Spin conditions in density-matrix bounds: TaH⁺, (5e, 7o)

The bond length is set to 1.75 Å. H is the Coulomb Hamiltonian of 5 electrons in the 7 natural orbitals of a CASSCF/def2-SVP (core potential on Ta) solution, averaged equally over ⁴A₂ and ²B₂, with 4 inner orbitals (2 a₁, 1 b₁, 1 b₂) kept full. This finite model is defined by its integrals in double precision, and its lower bounds say nothing about the continuum.

Orbitals (C2v labels; main atomic weights):
1 (a₁): σ; H 1s 60%, Ta 5d 26%
2 (a₁): σ on Ta; Ta 6s 54%, Ta 5d 44%
3 (a₂), 4 (a₁): Ta 5dδ
5 (b₂), 6 (b₁): Ta 5dπ
7 (a₁): σ*; H 1s 38%, Ta 6s 29%

The determinant Φ with occupations |2111000⟩ and unpaired spins up lies at −56.6109 hartree. E is H's lowest quartet eigenvalue, in millihartree (mEh) from there, and −E will be called the correlation energy. How much does each way of imposing the spin tighten the lower bound, and can the bounds order the quartet and the doublet of this H?

Energy bounds are rounded outwards (lower ones down, upper ones up). The gaps and percentages that follow come from the printed numbers.

⟨H⟩ is linear in the one- and two-electron density matrices (the moments), so its minimum under conditions that every state obeys is a lower bound, here certified in interval arithmetic. The minimizing moments are called the optimum. With annihilators a, occupations n = a†a and their total N, ⟨B†B⟩ ≥ 0 for any linear combination B of monomials aa (D), a†a† (Q) or a†a (G). For aaa (T1) or a†aa (T2), the three-electron terms cancel in ⟨B†B + BB†⟩ ≥ 0. T2′ is ⟨B†B + CC†⟩ ≥ 0, where C is of type a†aa and B adds single annihilators to it.

Full CI (60 ⁴A₂ functions) gives a state Ψ with the leading weights |2111000⟩ 0.830, |2100110⟩ 0.138, |0111002⟩ 0.018, |0100112⟩ 0.0032, |1111001⟩ 0.0025, |2001110⟩ 0.0016 and occupations 1.949, 0.997, 0.854, 0.856, 0.148, 0.148, 0.049. Another quartet lies only about 2.7 mEh higher, so an optimum may resemble a mixture of states more than Ψ. Ψ proves E ≤ −32.155 and is numerically exact, so a lower bound's gap to that is its own slack. The lowest doublet (²B₂, led by |2200100⟩ 0.337, |2101100⟩ 0.207) is at most −8.936 and the lowest sextet (⁶A₁, led by |1110110⟩ 0.905, |0110111⟩ 0.068) is at most 84.5.

With only ⟨X(N − 5)⟩ = 0, for X = 1 or a†a, every spin is admitted. ⟨X(S_z − 3/2)⟩ = 0 admits every S ≥ 3/2. ⟨S²⟩ = 15/4 on spin-averaged moments admits mixtures, such as 5/8 doublet and 3/8 sextet (5/8×3/4 + 3/8×35/4 = 15/4). Those trial states give 5/8×(−8.936) + 3/8×84.5 ≈ 26.1, which is above E, so this mixture does no harm. One can also fix ⟨S²⟩ together with any S_z of the quartet. In the top component, S_z = 3/2, which is Ψ's and has 4 ↑ and 1 ↓ electrons, ⟨S₋S₊⟩ = 15/4 − 3/2×5/2 = 0, so ⟨XS₊⟩ = 0 as well.

Lower bounds on E, with gaps over the correlation energy (– was not run):
imposed | moments | DQG | DQG+T1 | DQG+T1+T2′ | seconds | ⟨S²⟩ at DQG
no spin | 215 | −44.61 (39%) | −41.88 (30%) | −33.424 (3.9%) | 0.08/0.1/0.7 | 3.44
S², averaged | 215 | −43.59 (36%) | −41.37 (29%) | −33.262 (3.4%) | 0.07/0.2/0.8 | 3.75
S_z = 3/2 alone | 513 | −33.919 (5.5%) | −32.412 (0.80%) | – | 0.3/0.5 | 3.76
S², S_z = 1/2 | 513 | −42.91 (33%) | −40.56 (26%) | – | 0.2/0.4 | 3.75
S², S_z = 3/2, S₊ | 513 | −33.874 (5.3%) | −32.395 (0.75%) | −32.168 (0.040%) | 0.2/0.5/3.3 | 3.75

The top component closes 85% of the averaged DQG gap.

Even in the top component, the DQG optimum violates T1, for example on orbitals 1 [σ], 6 [Ta 5dπ] and 7 [σ*]. For B = a₇↓a₆↑a₁↑ (braces are anticommutators), {B†, B} = n₁↑n₆↑n₇↓ + (1−n₁↑)(1−n₆↑)(1−n₇↓) = 1 − n₁↑ − n₆↑ − n₇↓ + n₁↑n₆↑ + n₁↑n₇↓ + n₆↑n₇↓ has the mean 0.001 in Ψ, but −0.008 in that optimum. Alone, this inequality gives E ≥ −33.806, closing 4.0% of the gap.

There too, the DQG optimum violates T2, for example on orbitals 1 [σ], 3 [Ta 5dδ] and 7 [σ*]. For B = a†₃↑a₇↓a₁↑, {B†, B} = n₁↑(1−n₃↑)n₇↓ + (1−n₁↑)n₃↑(1−n₇↓) = n₃↑ − n₁↑n₃↑ + n₁↑n₇↓ − n₃↑n₇↓ has the mean 0.002 in Ψ, but −0.008 in that optimum. Alone, this inequality gives E ≥ −33.855, closing 1.1% of the gap.

With averaged moments, the DQG optimum violates T1, for example on orbitals 1 [σ], 5 [Ta 5dπ] and 7 [σ*]. For B = a₇↓a₅↑a₁↑, {B†, B} = n₁↑n₅↑n₇↓ + (1−n₁↑)(1−n₅↑)(1−n₇↓) = 1 − n₁↑ − n₅↑ − n₇↓ + n₁↑n₅↑ + n₁↑n₇↓ + n₅↑n₇↓ has the mean 0.002 in the averaged Ψ, but −0.006 in that optimum.

The doublet is bounded with averaged moments and ⟨S²⟩ = 3/4. With the top component's bounds and the two trial energies, that encloses its height above the quartet.
conditions | doublet ≥ | at least | at most
DQG | −28.14 | −28.14 − (−32.155) = 4.015 | −8.936 − (−33.874) = 24.938
DQG+T1 | −25.82 | −25.82 − (−32.155) = 6.335 | −8.936 − (−32.395) = 23.459
DQG+T1+T2′ | −16.00 | −16.00 − (−32.155) = 16.155 | −8.936 − (−32.168) = 23.232
DQG proves that the quartet is the lower of the two in these orbitals, and the last rung pins the splitting to a width of 7.077, or 30% of the trial energies' difference.